A particle in a convex hexagon

The vertices are A(0, 0), B(8, 0), C(9, 2), D(4, 7), E(3, 6) and F(0, 1). Bound the lowest eigenvalue λ of the continuum −∇² with hard walls.

Bounds are rounded outwards (lower ones down, upper ones up), and mean energies are rounded up. Gaps and errors come from the printed bounds.

Each side has a linear function d that vanishes on it, and a point's distance from it is d/|∇d|.

side | function | length | value at (4, 3) | length/distance
AB | d₁ = y | 8 | 3 | 8/3
BC | d₂ = y + 16 − 2x | √5 | 11 | 5/11
CD | d₃ = 11 − x − y | 5√2 | 4 | 5/2
DE | d₄ = x + 3 − y | √2 | 4 | 1/2
EF | d₅ = 5x + 3 − 3y | √34 | 14 | 17/7
FA | d₆ = x | 1 | 4 | 1/4

The area is S = 38.5, the perimeter P = 25.552, and the last column adds up to Q = 8.7998. As 8d₁ + 5d₃ + d₅ = 58, the inradius is R ≤ 58/(8 + 5√2 + √34) ≤ 2.775. With j = 2.4048255… the first zero of J₀, the classical inequalities for convex regions give:

name | inequality | bound
Hersch | λ ≥ (π/2R)² | 0.3204
Makai | λ ≥ (πP/4S)² | 0.2717
Faber–Krahn | λ ≥ πj²/S | 0.4719
Pólya–Szegő | λ ≤ j²Q/2S | 0.6610
Pólya | λ ≤ (πP/2S)² | 1.087

Next, |∇ψ|² = (7/9)(∂yψ)² + (2/27)(3∂xψ − ∂yψ)² + (1/27)(3∂xψ + 2∂yψ)². The longest chords in these directions are 7×(0, 1) (between D and (4, 0)), (43/18)×(3, −1) (between B and (5/6, 43/18)) and (11/5)×(3, 2) (between A and (33/5, 22/5)). On a chord t×v, the squared derivative along v costs at least π²/t², so λ ≥ π²(1/63 + 24/1849 + 25/3267) ≥ 0.3602.

Barta's bound is the infimum of −∇²φ/φ for a positive φ. With φ = d₁^0.9 d₂^0.3 d₃^0.9 d₄^0.2 d₅^0.8 d₆^0.2 that ratio is

0.09/d₁² + 1.05/d₂² + 0.18/d₃² + 0.32/d₄² + 5.44/d₅² + 0.16/d₆² − 0.54/(d₁d₂) + 1.62/(d₁d₃) + 0.36/(d₁d₄) + 4.32/(d₁d₅) − 0.54/(d₂d₃) + 0.36/(d₂d₄) + 6.24/(d₂d₅) + 0.24/(d₂d₆) + 2.88/(d₃d₅) + 0.36/(d₃d₆) − 2.56/(d₄d₅) − 0.08/(d₄d₆) − 1.6/(d₅d₆).

Exact Bernstein coefficients on 20 triangles show it to be at least 0.373. At (4.2, 2.9), where d = (2.9, 10.5, 3.9, 4.3, 15.3, 4.2), it is 0.3745. This bound is below Faber–Krahn's.

Crouzeix–Raviart elements prove λ₂ ≥ 1.20, so Temple's bound is mean − variance/(1.20 − mean). The trial states are d₁d₂d₃d₄d₅d₆ times a polynomial. The mean energy and variance below belong to the polynomial that is best for Temple, and Rayleigh's upper bound has its own.

degree | terms | mean | variance | Temple | Rayleigh | gap/Rayleigh | time
0 | 1 | 0.6549 | 0.13484 | 0.4075 | 0.6549 | 38% | 9 ms
1 | 3 | 0.6248 | 0.1162 | 0.4227 | 0.6062 | 30% | 10 ms
2 | 6 | 0.68131 | 0.08482 | 0.5177 | 0.5797 | 11% | 10 ms
4 | 15 | 0.7073 | 0.08401 | 0.5367 | 0.5683 | 5.6% | 20 ms
6 | 28 | 0.70771 | 0.0815 | 0.5421 | 0.5653 | 4.1% | 40 ms
8 | 45 | 0.6977 | 0.0760 | 0.5463 | 0.56443 | 3.2% | 70 ms

Lehmann–Goerisch with 701 quintic finite-element functions gives 0.5638487 ≤ λ ≤ 0.5638490. Measured from the latter, Temple's error at degree 8 is about 30 times Rayleigh's. At E, with 166.0°, ψ grows as r^1.08, but these polynomials as r².